Ising model on the star lattice, with J₁, J₂ and J₅

The infinite star lattice has sites (0,−5), (−5,0), (5,0), (3,1), (1,3), (0,5), repeated with periods (4,4) and (−4,8), with metric R² = x² + xy + y². Each site has a spin σ = ±1, and H = Σ J σᵢσⱼ, counting each pair once, with couplings labelled by symmetry class.

class | R² | example | pairs per site
1 | 3 | (5,0) to (3,1) | 1
2 | 4 | (3,1) to (1,3) | 1/2
5 | 27 | (7,0) to (1,3) | 1

Bound the ground-state energy per site, E₀, for (J₁, J₂, J₅) = (−4, 2, 1), (4, −1, −1), (−3, −1, 1), (1, 1, −1) and (−8, 7, 1).

With spatial averages C = ⟨σᵢσⱼ⟩, the energy per site is E = J₁C₁ + (1/2)J₂C₂ + J₅C₅. An inequality that holds in every state of a small cluster can be averaged over all the cluster's symmetry images. That makes it a linear constraint on these moments in any configuration, periodic or not. Below, a, b, c, … are the values on a cluster's sites, in order, and brackets give the classes of their pairs. Each step adds a constraint that the last optimum violates, and minimizes E again. The steps were picked from a wider search, with the final certificate known.

For (−4, 2, 1), E = −4C₁ + C₂ + C₅. Term by term, E ≥ −6 at the moments (C₁, C₂, C₅) = (1, −1, −1).
On the equilateral triangle a (4,−3), b (7,0), c (1,3) [all pairs in class 5], ⟨(a+b+c)²⟩ = 3 + 6C₅ ≥ 1, as the sum is odd, so L₁ = 1 + 3C₅ ≥ 0. It was −2 at the last optimum; now linear programming gives E ≥ −16/3 at (1, −1, −1/3).
On the 4-site cluster a (4,−1), b (7,0), c (3,1), d (1,3) [ac in class 1; cd in 2; ab, ad, bc in a further class 3, with R² = 13; bd in 5], ⟨(b+2c+d−a)²⟩ = 7 − 4C₁ + 4C₂ + 2C₅ ≥ 1, so L₂ = 3 − 2C₁ + 2C₂ + C₅ ≥ 0. It was −4/3; now E ≥ −14/3 at (1, −1/3, −1/3).
The certificate is E + 14/3 = (1/6)L₁ + (1/2)L₂ + 3(1 − C₁), in which no term is negative. From above, a search of periodic cells suggests σ = −1 only where x + y ≡ 0, 1, 7 mod 8 (12-site cell). Per cell 0 of 12, 4 of 6 and 8 of 12 pairs are antiparallel, which matches the optimum, so E₀ = −14/3.
Relative to the ordering energy (a uniformly random configuration’s energy minus this one’s), 14/3, the gap went 29%, 14%, 0, and dropping one constraint reopens it to 7.1% (L₁) or 14% (L₂). For general couplings the multipliers are (4J₅ − J₂)/12 on L₁, J₂/4 on L₂ and (−2J₁ − J₂)/2 on (1 − C₁). Varying J₂ alone, the proof holds for 0 ≤ J₂ ≤ 4. Below 0 the structure is beaten by σ = −1 only where x − y ≡ 1, 3, 6 mod 8 (12-site cell), with moments (1, 1/3, −1/3). Above 4 it is beaten by σ = −1 only where x − y ≡ 1 mod 3 (6-site cell), with moments (1, −1, 1).

For (4, −1, −1), E = 4C₁ − (1/2)C₂ − C₅. With L₁ and L₂, E ≥ −11/2 at (−1, 1, 1).
On (4,−1), (5,0), (3,1) [all pairs in class 1], (a+b+c)² ≥ 1 gives L₃ = 1 + 3C₁ ≥ 0. It was −2; now E ≥ −17/6 at (−1/3, 1, 1).
On a (5,0), b (7,0), c (1,3), d (3,1) [da in 1; ab, cd in 2; bc in 5], one of a = b, b = c, c = d, d ≠ a must fail. Their failure rates obey 2(1 − C₂)/2 + (1 − C₅)/2 + (1 + C₁)/2 ≥ 1, or L₄ = 2 + C₁ − 2C₂ − C₅ ≥ 0. It was −4/3; now E ≥ −5/2 at (−1/3, 1/3, 1).
The certificate is E + 5/2 = (5/4)L₃ + (1/4)L₄ + (3/4)(1 − C₅). Take σ = −1 only where x − y ≡ 1, 2, 3 mod 8 (12-site cell). Per cell 8 of 12, 2 of 6 and 0 of 12 pairs are antiparallel, which matches the optimum, so E₀ = −5/2.
Relative to the ordering energy, 5/2, the gap went 120%, 13%, 0, and dropping one constraint reopens it to 100% (L₃) or 13% (L₄). The simpler choice of σ = +1 only where x ≡ 0 mod 2 (6-site cell) has moments (−1/3, 1, −1/3), so the certificate's nonzero term is 1 − C₅ = 4/3, and it lies (3/4)·(4/3) = 1 above the lower bound.

For (−3, −1, 1), E = −3C₁ − (1/2)C₂ + C₅. With L₁ to L₄, E ≥ −23/6 at (1, 1, −1/3).
On the sites of L₂, ⟨(a+b−2c+d)²⟩ = 7 − 4C₁ − 4C₂ + 2C₅ ≥ 1, so L₅ = 3 − 2C₁ − 2C₂ + C₅ ≥ 0. It was −4/3; now E ≥ −7/2 at (1, 1/3, −1/3).
The certificate is E + 7/2 = (1/4)L₁ + (1/4)L₅ + (5/2)(1 − C₁). Take σ = −1 only where x − y ≡ 1, 3, 6 mod 8 (12-site cell). Per cell 0 of 12, 2 of 6 and 8 of 12 pairs are antiparallel, which matches the optimum, so E₀ = −7/2.
Relative to the ordering energy, 7/2, the gap went 9.5%, 0, and dropping one constraint reopens it to 14% (L₁) or 9.5% (L₅). As C₂ = 1/3 + (1/6)L₁ − (1/2)L₅ + (1 − C₁), any configuration within ε of E₀ has 1/3 − 2ε ≤ C₂ ≤ 1/3 + (2/3)ε.

For (1, 1, −1), E = C₁ + (1/2)C₂ − C₅. With L₁ to L₅, E ≥ −11/6 at (−1/3, −1, 1).
On a (7,0), b (1,3), c (3,1), d (5,0) [cd in 1; bc, da in 2; ab in 5], one of a = b, b ≠ c, c ≠ d, d ≠ a must fail. Their failure rates obey (1 − C₅)/2 + 2(1 + C₂)/2 + (1 + C₁)/2 ≥ 1, or L₆ = 2 + C₁ + 2C₂ − C₅ ≥ 0. It was −4/3; now E ≥ −3/2 at (−1/3, −1/3, 1).
The certificate is E + 3/2 = (1/4)L₃ + (1/4)L₆ + (3/4)(1 − C₅). Take σ = −1 only where x + y ≡ 0, 3, 5 mod 8 (12-site cell). Per cell 8 of 12, 4 of 6 and 0 of 12 pairs are antiparallel, which matches the optimum, so E₀ = −3/2.
Relative to the ordering energy, 3/2, the gap went 22%, 0, and dropping one constraint reopens it to 33% (L₃) or 22% (L₆). For general couplings the multipliers are (4J₁ − J₂)/12 on L₃, J₂/4 on L₆ and (−J₂ − 4J₅)/4 on (1 − C₅). Varying J₂ alone, the proof holds for 0 ≤ J₂ ≤ 4. Below 0 the structure is beaten by σ = −1 only where x − y ≡ 1, 2, 3 mod 8 (12-site cell), with moments (−1/3, 1/3, 1). Above 4 it is beaten by σ = −1 only where x − y ≡ 4, 5 mod 6 (6-site cell), with moments (−1/3, −1, −1/3).

For (−8, 7, 1), E = −8C₁ + (7/2)C₂ + C₅. With L₁ to L₆, E ≥ −21/2 at (1, −1, 1).
The certificate is E + 21/2 = L₂ + 6(1 − C₁) + (3/2)(1 + C₂). Take σ = −1 only where x − y ≡ 1 mod 3 (6-site cell). Per cell 0 of 6, 3 of 3 and 0 of 6 pairs are antiparallel, which matches the optimum, so E₀ = −21/2.
Relative to the ordering energy, 21/2, dropping one constraint reopens the gap to 13% (L₂). For general couplings the multipliers are J₅ on L₂, −J₁ − 2J₅ on (1 − C₁) and (J₂ − 4J₅)/2 on (1 + C₂). Varying J₅ alone, the proof holds for 0 ≤ J₅ ≤ 7/4. Above 7/4 the structure is beaten by σ = −1 only where x + y ≡ 0, 1, 7 mod 8 (12-site cell), with moments (1, −1/3, −1/3).

The searches whose results were kept took 0.4 s.